A moment hierarchy for spins 5/2 on a 25-site fragment of the kagome lattice

All 25 sites have spin s = 5/2. H = Σ J Sᵢ·Sⱼ over 34 bonds:
J = 1 on the path 5–6–…–12, the path 14–15–…–21, 1–5, 1–6, 2–7, 2–8, 3–9, 3–10, 4–11, 4–12, 8–13, 9–13, 13–17, 13–18, 14–22, 15–22, 16–23, 17–23, 18–24, 19–24, 20–25, 21–25
It has 2.8×10¹⁹ states and 128 site symmetries. Enclose its ground-state energy E₀.

Bounds are rounded outwards (lower ones down, upper ones up). Gaps and percentages come from the printed bounds.

Luttinger–Tisza. As a matrix, J + diag(μ) ⪰ 0 for μ = 1 on {1…5,12,14,21…25} and 2 on {6…11,13,15…20}. Then H + ½Σ μSᵢ² is a sum of squares, and E₀ ≥ −½Σ μ s(s+1) = −½(12×1×8.75 + 13×2×8.75) ≥ −166.25. With s² instead, unentangled states have ⟨H⟩ ≥ −118.75.

Or split H into solvable pieces and their symmetry images, and add up the minima. S(A) sums the spins on the sites A:
  0.5 S(1,5,6)² ≥ 0.5×(1/2)×(3/2) = 0.375; likewise S(4,11,12)², S(14,15,22)² and S(20,21,25)²
  0.5 S(2,7,8)² ≥ 0.5×(1/2)×(3/2) = 0.375; likewise S(3,9,10)², S(16,17,23)² and S(18,19,24)²
  0.5 S(8,9,13)² ≥ 0.5×(1/2)×(3/2) = 0.375; likewise S(13,17,18)²
  S₆·S₇ ≥ −(5/2)×(5/2 + 1) = −8.75; likewise S₁₀·S₁₁, S₁₅·S₁₆ and S₁₉·S₂₀
Subtract the squares' s(s+1) terms, 15×8.75 = 131.25. So E₀ ≥ 4×0.375 + 4×0.375 + 2×0.375 − 4×8.75 − 131.25 = −162.5. Luttinger–Tisza's optimum would make 0.5 S(1,5,6)² ≈ 0.00, below its minimum.

Matrix-product states of spin 1/2 keeping 10, 30, 100 and 300 multiplets (49 s) certify E₀ ≤ −142.39, −144.21, −144.47 and −144.48. From below, minimize ⟨H⟩ over moments that obey ⟨O†O⟩ ≥ 0 for O in a growing span of operators, and two commutator conditions that any ground state meets. Quadratics are Sᵢ·Sⱼ, Sᵢ×Sⱼ and the symmetric traceless tensors SᵢᵃSⱼᵇ (also with i = j). Gaps are relative to the best trial energy, −144.48:
  the identity and the 25 spins, which is Luttinger–Tisza with the best μ (46 moments, <0.1 s): E₀ ≥ −166.25, gap 15%
  + quadratics on the 34 bonds (416 moments, 0.2 s): E₀ ≥ −148.00, gap 2.4%
  + quadratics on 70 pairs within distance 2 (1029 moments, 1 s): E₀ ≥ −147.29, gap 1.9%
  + quadratics on all 300 pairs (3626 moments, 37 s): E₀ ≥ −147.00, gap 1.7%
  + ⟨[H, Sᵢ·Sⱼ×Sₖ]⟩ = 0 (3626 moments, 34 s): E₀ ≥ −146.73, gap 1.6%
  + ⟨[O†, [H, O]]⟩ ≥ 0 (3626 moments, 69 s): E₀ ≥ −146.55, gap 1.4%
So −5.862 ≤ E₀/25 ≤ −5.779. Entanglement gains at least −118.75 + 144.48 = 25.73, and the enclosure's width, 2.07, is 8.0% of that.

The quadratics gain 19.25 in reaching −147.00. That bound falls to −148.35 (7% of the gain lost) without Sᵢ·Sⱼ, falls to −164.25 (90% of the gain lost) without Sᵢ×Sⱼ and barely changes without the tensors.

Uncertified mean ⟨Sᵢ·Sⱼ⟩ in the last relaxation (trial state in brackets), for 54 of the 300 pairs:
  distance 1: −5.47 (−5.75) on 4 pairs like 1–5, −3.38 (−3.20) on 8 pairs like 1–6, −4.52 (−5.35) on 4 pairs like 2–7, −4.42 (−4.02) on 4 pairs like 2–8, −7.06 (−7.09) on 4 pairs like 6–7, −2.88 (−2.05) on 4 pairs like 7–8, −3.35 (−3.61) on 2 pairs like 8–9
  distance 2: 2.54 (2.40) on 8 pairs like 1–7
  distance 3: −1.64 (−2.05) on 8 pairs like 1–2
  distance 4: 0.34 (0.12) on 8 pairs like 1–9
The pieces' gap of 12% arises as the trial state's unrounded correlations give 0.5 S(1,5,6)² ≈ 0.97 against 0.375, 0.5 S(2,7,8)² ≈ 1.7 against 0.375, 0.5 S(8,9,13)² ≈ 2.2 against 0.375 and S₆·S₇ ≈ −7.1 against −8.75.

With ⟨H⟩ at most the trial energy, quadratics and commutators certify that in any ground state ⟨Sᵢ·Sⱼ⟩, averaged over the 4 pairs like 7–8, is in [−5.22, 0.13], which leaves its sign open. Likewise S(S+1) ≤ 53.9, so the total spin is at most 13/2.